The 4dπ level of CB¹⁰⁺ at R = 2.5 bohr

An electron in ℝ³ has H = −½Δ − 6/r_A − 5/r_B in atomic units, with A and B fixed 2.5 apart. In ξ = (r_A+r_B)/2.5 and η = (r_B−r_A)/2.5, 4dπ has axial angular momentum m = 1, one node in ξ and one node in η. We enclose the 4dπ eigenvalue E.

Bounds are rounded outwards (lower ones down, upper ones up). Gaps and percentages come from the printed numbers, unless stated otherwise.

At R = 0 the level is the 4d state of charge 11, at −121/32. 3pπ and 4dπ never cross, so at large R they end at −2 (n = 3 on A) and −25/18 (n = 3 on B), 4dπ with parabolic numbers n₁ = 1, n₂ = 0.

With E = −(8/25)p², 2r_Ar_B(H−E) splits into
X = −∂(ξ²−1)∂ + 1/(ξ²−1) + p²(ξ²−1) − 27.5ξ on ξ > 1 and Y = −∂(1−η²)∂ + 1/(1−η²) + p²(1−η²) − 2.5η on |η| < 1.
Let α be X's second eigenvalue, and β Y's second. Both grow with p, and they cancel at the p of 4dπ. So any p and λ with α ≥ λ ≥ −β prove E ≥ −(8/25)p², and the reverse inequalities prove the reverse.

For a lower bound take p = 3.15 and λ = −11.7, and put ν = 27.5/2p = 275/63 and x = 6.3(ξ−1). Expand in Laguerre functions, f = √x e^(−x/2) Σ cₖLₖ⁽¹⁾(x), whose squared norms go as the binomials C(k+1,1). X is the diagonal 12.6(k+1) − ν(ν−1) − 27.5, plus D†D with D = x d/dx + x/2 − 212/63, minus 3.15/(x+12.6). D†D is a sum of squares that link neighbouring k. The last term is −1/4 plus more squares, since f²x/(x+12.6) is the minimum of (f−d)² + xd²/12.6 over a second series d with coefficients dₖ. Dropping the squares that reach k ≥ 3 can only lower X + 11.7. It leaves a diagonal tail ≥ 19.6 and this form, exact in the proof and rounded here:
−18.14c₀² − 11.08c₁² + 21.18c₂² + (2.865c₀ + 2c₁)² + 2(1.865c₁ + 3c₂)² + 0.25(c₀ − d₀)² + 0.5(c₁ − d₁)² + 0.75(c₂ − d₂)² + 0.03968(d₀ − d₁)² + 0.1190(d₁ − d₂)².
Gaussian elimination, here and below on the exact form, gives the pivots 0.290 (d₀), −9.90 (c₀), 0.653 (d₁), 3.28 (c₁), 0.845 (d₂), 1.58 (c₂). Each negative one counts an eigenvalue under λ, and with one negative pivot, α ≥ −11.7.

On series Σ (2l+1)uₗPₗ⁽¹⁾(η) of associated Legendre functions, Y − 11.7 has the form Σ C(l+1,2)[(2l+1)(l²+l−14.2)uₗ² + 2.5(l+2)(uₗ−uₗ₊₁)² + 9.9225(l+2)(l+3)(uₗ−uₗ₊₂)²/(2l+3)]. Dropping the squares that reach l ≥ 6 leaves a tail ≥ 27.8 and this symmetric 5×5 band matrix:
l | diagonal | to l+1 | to l+2 | pivot
1 | −5.286 | −7.5 | −23.81 | −5.29
2 | −0.45 | −30 | −85.05 | 10.2
3 | 234.9 | −75 | −198.5 | 341
4 | 832.1 | −150 | – | 117
5 | 2955 | – | – | 2577
With one negative pivot, β ≥ 11.7 and E ≥ −(8/25)(3.15)² ≥ −3.176.

For an upper bound keep every square, but set the coefficients with k ≥ 3 or l ≥ 6 to zero, which can only raise α and β. At p = 3.12, λ = −11.9 and ν = 1375/312, X + 11.9 gives
−18.39c₀² − 11.81c₁² + 19.72c₂² + (2.907c₀ + 2c₁)² + 2(1.907c₁ + 3c₂)² + 3(0.9071c₂)² + 0.25(c₀ − d₀)² + 0.5(c₁ − d₁)² + 0.75(c₂ − d₂)² + 0.04006(d₀ − d₁)² + 0.1202(d₁ − d₂)² + 0.2404d₂²,
with pivots 0.290 (d₀), −9.90 (c₀), 0.655 (d₁), 2.96 (c₁), 1.09 (d₂), −3.35 (c₂), so α < −11.9. Y − 11.9 gives Σ C(l+1,2)[(2l+1)(l²+l−14.4)uₗ² + 2.5(l+2)(uₗ−uₗ₊₁)² + 9.7344(l+2)(l+3)(uₗ−uₗ₊₂)²/(2l+3)]:
l | diagonal | to l+1 | to l+2 | pivot
1 | −6.337 | −7.5 | −23.36 | −6.34
2 | −5.062 | −30 | −83.44 | 3.81
3 | 222.3 | −75 | −194.7 | 307
4 | 1184 | −150 | – | −694
5 | 3810 | – | – | 3763
With 2 negative pivots, β < 11.9 and E < −3.115.

Keeping N Laguerre and L Legendre terms, and tuning p, gives these bounds on E. The spreads are the distances between the two bounds on α, and on β, at the true p.
N | L | α spread | β spread | lower | upper | gap/(−E) | time
0 | 0 | – | – | −5.25 | none | – | 6 ms
3 | 3 | 0.07 | 3 | −3.54 | −3.10 | 14% | 9 ms
3 | 5 | 0.07 | 0.1 | −3.163 | −3.138 | 0.80% | 10 ms
4 | 7 | 1×10⁻⁵ | 0.0005 | −3.142400 | −3.142343 | 0.0018% | 10 ms
4 | 9 | 1×10⁻⁵ | 6×10⁻⁷ | −3.1423464 | −3.1423450 | 4.5×10⁻⁵% | 8 ms
5 | 9 | 1×10⁻⁷ | 6×10⁻⁷ | −3.142345581 | −3.142345497 | 2.7×10⁻⁶% | 9 ms
The first row, with no squares, solves 8p + 13.75/p − 189.0625/p² = 24.25. With long cuts but one whole group of squares omitted, the bound is −4.09 without p²(1−η²) (30% too low), −3.70 without D†D (18% too low), −3.53 without 2.5(1−η) (12% too low) and −3.1488 without the differences of the dₖ (0.21% too low).

Uncertified, the eigenfunctions of X and Y for 4dπ have ⟨ξ⟩ = 1.700, ⟨ξ²⟩ = 3.230, ⟨η⟩ = −0.356 and ⟨η²⟩ = 0.425. So ⟨1/r_A⟩ = (4/5)(1.700 − 0.356)/(3.230 − 0.425) = 0.383, ⟨1/r_B⟩ = (4/5)(1.700 + 0.356)/(3.230 − 0.425) = 0.586. Their unrounded values give ⟨−½Δ⟩ = 2.09 and, by the virial theorem, dE/dR = 0.42.

Going through the united atom's n = 4 shell, cuts that reach a gap of 0.01% before rounding give:
level | ξ, η nodes | p | N | L | E
4sσ | 3, 0 | 2.6 | 6 | 6 | [−2.0994, −2.0991]
4pσ | 2, 1 | 3.0 | 5 | 6 | [−2.8632, −2.8630]
4pπ | 2, 0 | 2.7 | 5 | 6 | [−2.2818, −2.2816]
4dσ | 1, 2 | 3.5 | 4 | 8 | [−3.9507, −3.9503]
4dπ | 1, 1 | 3.1 | 4 | 6 | [−3.1425, −3.1423]
4dδ | 1, 0 | 2.8 | 4 | 5 | [−2.5180, −2.5177]
4fσ | 0, 3 | 4.2 | 3 | 10 | [−5.7441, −5.7439]
4fπ | 0, 2 | 3.6 | 3 | 8 | [−4.1713, −4.1710]
4fδ | 0, 1 | 3.2 | 3 | 6 | [−3.3369, −3.3366]
4fφ | 0, 0 | 2.9 | 3 | 5 | [−2.7621, −2.7619]
This proves 4fσ < 4fπ < 4dσ < 4fδ < 4dπ < 4pσ < 4fφ < 4dδ < 4pπ < 4sσ.